Contact forces on a line: energy bounds for ABC with masses 2 : 3 : 1

Particles on a continuous line, at zero total momentum, have H = Σpᵢ²/2mᵢ − Σgᵢⱼ δ(xᵢ − xⱼ), with ħ = 1, masses m_A = 2, m_B = 3 and m_C = 1, and couplings g_AC = 2, g_BC = 2 and g_AB = 1, 2 or 5. Bound the bottom E of the spectrum of ABC, and test its stability.

Bounds given as decimals are rounded outwards (lower ones down, upper ones up), and decimal values of ε down. Percentages come from the printed numbers.

Pairs. If the kinetic energy is shared out as Σaᵢⱼpᵢⱼ², with pᵢⱼ conjugate to xᵢ − xⱼ, each attractive pair contributes at least −g²/4a. With μ the reduced mass, the naive a = 1/(4μ) drops the pairs' overall motion, and Hall and Post's a = (mᵢ + mⱼ)/(2μΣm) does not. Their optimized version also mixes spectators' momenta into each pᵢⱼ (particles are numbered alphabetically). Percentages are gaps to the best upper bound, relative to its size.
For g_AB = 1, the attractive pairs AB, AC and BC get a = (5/24, 3/8, 1/3) and E ≥ −6/5 − 8/3 − 3 = −103/15 (50%), or a = (25/72, 3/8, 4/9) and E ≥ −18/25 − 8/3 − 9/4 ≥ −5.637 (23%). With p₁₂ = (p₁ − p₂)/2 − (1/14)p₃, p₁₃ = (p₁ − p₃)/2 + (1/34)p₂ and p₂₃ = (p₂ − p₃)/2 + (1/10)p₁, the shares can be a = (0.22820, 0.50113, 0.48429), rounded down, and E ≥ −5.156 (13%).
For g_AB = 2, the attractive pairs AB, AC and BC get a = (5/24, 3/8, 1/3) and E ≥ −24/5 − 8/3 − 3 = −157/15 (51%), or a = (25/72, 3/8, 4/9) and E ≥ −72/25 − 8/3 − 9/4 ≥ −7.797 (13%). With p₁₂ = (p₁ − p₂)/2 − (1/16)p₃, p₁₃ = (p₁ − p₃)/2 + (2/13)p₂ and p₂₃ = (p₂ − p₃)/2 + (5/24)p₁, the shares can be a = (0.32886, 0.43671, 0.41701), rounded down, and E ≥ −7.729 (12%).
For g_AB = 5, the attractive pairs AB, AC and BC get a = (5/24, 3/8, 1/3) and E ≥ −30 − 8/3 − 3 = −107/3 (75%), or a = (25/72, 3/8, 4/9) and E ≥ −18 − 8/3 − 9/4 = −275/12 (13%). With p₁₂ = (p₁ − p₂)/2 − (1/13)p₃, p₁₃ = (p₁ − p₃)/2 + (7/19)p₂ and p₂₃ = (p₂ − p₃)/2 + (2/5)p₁, the shares can be a = (0.4073, 0.3429, 0.3350), rounded down, and E ≥ −21.25 (4.5%).

Orderings. Cut space into the orderings of the particles, and split each contact's g into shares y and y′ for the two orderings that meet there. In one ordering, give the particles numbers u that step up by y from left to right. Completing the squares |∂ᵢΨ + 2mᵢuᵢΨ|², with Σmu shifted to 0, absorbs those shares and leaves the energy ε = −2[Σmu² − (Σmu)²/Σm], so E ≥ min ε. One choice is y = g/2. Another is Barta's, 2mᵢuᵢ = −∂ᵢ ln ψ for ψ = exp(−Σκᵢⱼ|xᵢ − xⱼ|) with κ = μg, and then ε is ψ's local energy. Mirror images are counted together.
For g_AB = 1, κ = 6/5 (AB), 4/3 (AC) and 3/2 (BC).
ordering | ε for y = g/2 | 2mu from ψ | its ε
ABC | −3 | −38/15, −3/10, 17/6 | −169/30
ACB | −29/3 | −38/15, −1/6, 27/10 | −17/6
BAC | −41/12 | −27/10, −2/15, 17/6 | −157/30
Halving is limited by ACB, where u = (0, 1, 2) and E ≥ −2[13 − 7²/6] = −29/3 (111%). Barta's choice is limited by ABC, and gives E ≥ −169/30 (23%).
For g_AB = 2, κ = 12/5 (AB), 4/3 (AC) and 3/2 (BC).
ordering | ε for y = g/2 | 2mu from ψ | its ε
ABC | −17/3 | −56/15, 9/10, 17/6 | −229/30
ACB | −29/3 | −56/15, −1/6, 39/10 | −181/30
BAC | −20/3 | −39/10, 16/15, 17/6 | −41/6
Halving is limited by ACB, where u = (0, 1, 2) and E ≥ −2[13 − 7²/6] = −29/3 (40%). Barta's choice is limited by ABC, and gives E ≥ −229/30 (10%).
For g_AB = 5, κ = 6 (AB), 4/3 (AC) and 3/2 (BC).
ordering | ε for y = g/2 | 2mu from ψ | its ε
ABC | −65/3 | −22/3, 9/2, 17/6 | −125/6
ACB | −29/3 | −22/3, −1/6, 15/2 | −137/6
BAC | −305/12 | −15/2, 14/3, 17/6 | −113/6
Halving is limited by BAC, where u = (0, 5/2, 7/2) and E ≥ −2[99/4 − (17/2)²/6] = −305/12 (25%). Barta's choice is limited by ACB, and gives E ≥ −137/6 (12%).

Best shares. Maximizing min ε, with y + y′ ≥ g at each contact, is a convex problem, whose solution is rounded here. The last column compares its multipliers with the orderings' probabilities in the best one-term trial state, each rounded so that they add up to 1. For g_AB = 1:
ordering | y | ε | probability
ABC | 0.56, 1.3 | −4.624 | 0.380 / 0.350
ACB | 0.68, 0.7 | −4.608 | 0.279 / 0.325
BAC | 0.44, 1.32 | −4.647 | 0.341 / 0.325
So E ≥ −4.647, and with six decimals in y, E ≥ −4.627 (0.96%, 0.05 s).
For g_AB = 2:
ordering | y | ε | probability
ABC | 1.047, 1.188 | −6.934 | 0.394 / 0.381
ACB | 0.884, 0.812 | −6.934 | 0.251 / 0.267
BAC | 0.953, 1.116 | −6.928 | 0.355 / 0.352
So E ≥ −6.934, and with six decimals in y, E ≥ −6.9315 (0.10%, 0.01 s).
For g_AB = 5:
ordering | y | ε | probability
ABC | 2.523, 0.737 | −20.36 | 0.428 / 0.427
ACB | 1.648, 1.263 | −20.36 | 0.175 / 0.169
BAC | 2.477, 0.352 | −20.36 | 0.397 / 0.404
So E ≥ −20.36, and with six decimals in y, E ≥ −20.358 (0.069%, 0.01 s).

Upper bounds. The state exp(−Σ c × gap between neighbours) is continuous if each rate c depends only on the two groups that the gap separates, and an ordering then has weight Π1/c, as does its mirror image.
For g_AB = 1, ψ has c = 38/15 (A|BC), 27/10 (B|AC) and 17/6 (C|AB), and the weighted mean of its ε gives E ≤ −4.524. Rates (2.7, 2.9, 2.7) give −4.562, and a sum of six such terms gives −4.583 (0.7 s).
For g_AB = 2, ψ has c = 56/15 (A|BC), 39/10 (B|AC) and 17/6 (C|AB), and the weighted mean of its ε gives E ≤ −6.914. Rates (3.7, 4, 2.8) give −6.9192, and a sum of six such terms gives −6.9244 (0.2 s).
For g_AB = 5, ψ has c = 22/3 (A|BC), 15/2 (B|AC) and 17/6 (C|AB), and the weighted mean of its ε gives E ≤ −20.32. Rates (7.2, 7.6, 3) give −20.334, and a sum of six such terms gives −20.344 (0.8 s).

Result. The same method bounds the fragments, whose energies are the break-up thresholds. For g_AB = 1, −4.627 ≤ E ≤ −4.583. The thresholds obey E(BC) ≥ −3/2, E(AC) ≥ −4/3 and E(AB) ≥ −3/5, so ABC is stable by at least 3.0. For g_AB = 2, −6.9315 ≤ E ≤ −6.9244. The thresholds obey E(AB) ≥ −12/5, E(BC) ≥ −3/2 and E(AC) ≥ −4/3, so ABC is stable by at least 4.5. For g_AB = 5, −20.358 ≤ E ≤ −20.344. The thresholds obey E(AB) ≥ −15, E(BC) ≥ −3/2 and E(AC) ≥ −4/3, so ABC is stable by at least 5.3.